Three proposed lower bounds for masses 3/2, 1 and ∞ and charges −1, −3/4 and 5/4

In the 3D continuum (ħ = 1), three particles with masses 3/2, 1 and ∞ and charges −1, −3/4 and 5/4 have
H = p₁²/3 + p₂²/2 + 3/(4r₁₂) − 5/(4r₁₃) − 15/(16r₂₃).
E is the bottom of the spectrum, with particle 3 fixed.
Test these claims.
(a) The state exp(−15r₁₃/8 − 15r₂₃/16) minimizes the rest of H, and any change to it costs energy, so adding its repulsion gives E ≥ −825/512 + (3/4)·55/72.
(b) 1/r₁₂ ≥ 1/(r₁₃ + r₂₃) ≥ (1/r₁₃ + 1/r₂₃)/4 lowers both attractions by 3/16, so E ≥ −(3/2)·(17/16)²/2 − (3/4)²/2.
(c) In exp(−15r₁₃/8 − 15r₂₃/16), H has a mean of −1.03841 and a variance of 0.2445. Free particles have energy 0, so by Temple's inequality E ≥ −1.03841 − 0.2445/1.03841.

Final and intermediate bounds are rounded outwards (lower ones down, upper ones up) unless marked otherwise, with their coefficients rounded in the safe direction and a claim's variance up. The gap comes from the printed bounds.

1. A trial state. Any state's mean energy bounds E from above. Put r₁₂ = x + y, r₁₃ = x + z, r₂₃ = y + z, with volume r₁₂r₁₃r₂₃ dx dy dz. For the weight exp(−αx − βy − γz), let Π = αβγ. In units of 1/Π³, the overlap (the integral of 1) is 2(α + β + γ)(αβ + αγ + βγ) − 4Π, and the integral of 1/r₁₂ is 2α²β² + (α + β + γ)Π. By parts, ψ = e^(−F) has ⟨p²⟩ = ⟨∇²F⟩/2. Take ψ = exp(−7r₁₃/2 − r₂₃/2).
ψ² has (α, β, γ) = (7, 1, 8), Π = 56 and overlap 2·16·71 − 4·56 = 2048. 1/r₁₂ gives 2·7² + 896 = 994, 1/r₁₃ gives 2·56² + 896 = 7168 and 1/r₂₃ gives 2·8² + 896 = 1024.
Then p₁² gives (7/2)·7168 = 25088 and p₂² gives (1/2)·1024 = 512. The kinetic energy is (1/3)·25088 + (1/2)·512 = 25856/3 and the net attraction is −(3/4)·994 + (5/4)·7168 + (15/16)·1024 = 18349/2.
Multiplying the exponents by λ gives ⟨H⟩ ≤ 4.20834λ² − 4.47973λ. At λ ≈ 0.5322, E ≤ −4.47973²/(4·4.20834) ≤ −1.1921.

2. A bound that holds. Without 3/(4r₁₂) the ground state is exp(−15r₁₃/8 − 15r₂₃/16), at −75/64 − 225/512 = −825/512, and the next level is 675/2048 higher. The bare ground state has ⟨r₁₂⟩ = 3/(15/4) + 3/(15/8) − (3·(15/8)² + 7·(15/8)·(15/16) + 3·(15/16)²)/(2·(45/16)³) = 148/81, so by Cauchy–Schwarz 3/(4r₁₂) is at least (3/4)/(148/81) times its projector. That lifts this one state and leaves the next level where it is.
E ≥ −825/512 + min((3/4)/(148/81), 675/2048) = −2625/2048 ≥ −1.2818.

3. The claims.
(a) comes to −1.0385 (rounded down), and is false: the trial state lies at least 0.1536 below it. A small change costs only at second order, and lowers the repulsion at first order. First-order perturbation theory is an upper bound.
(b) comes to −1.1280 (rounded down), and is false: the trial state lies at least 0.0641 below it. The second inequality is reversed: at the radii 8/15 and 16/5 its sides are 0.268 and 0.547.
(c) comes to about −1.2739, which the bounds here don't decide. The argument fails. Temple needs the rest of the spectrum to lie above 0, but a continuum already starts at −75/64.

Result: −1.2818 ≤ E ≤ −1.1921. The gap is 7.5% of the trial state's total binding, 1.1921.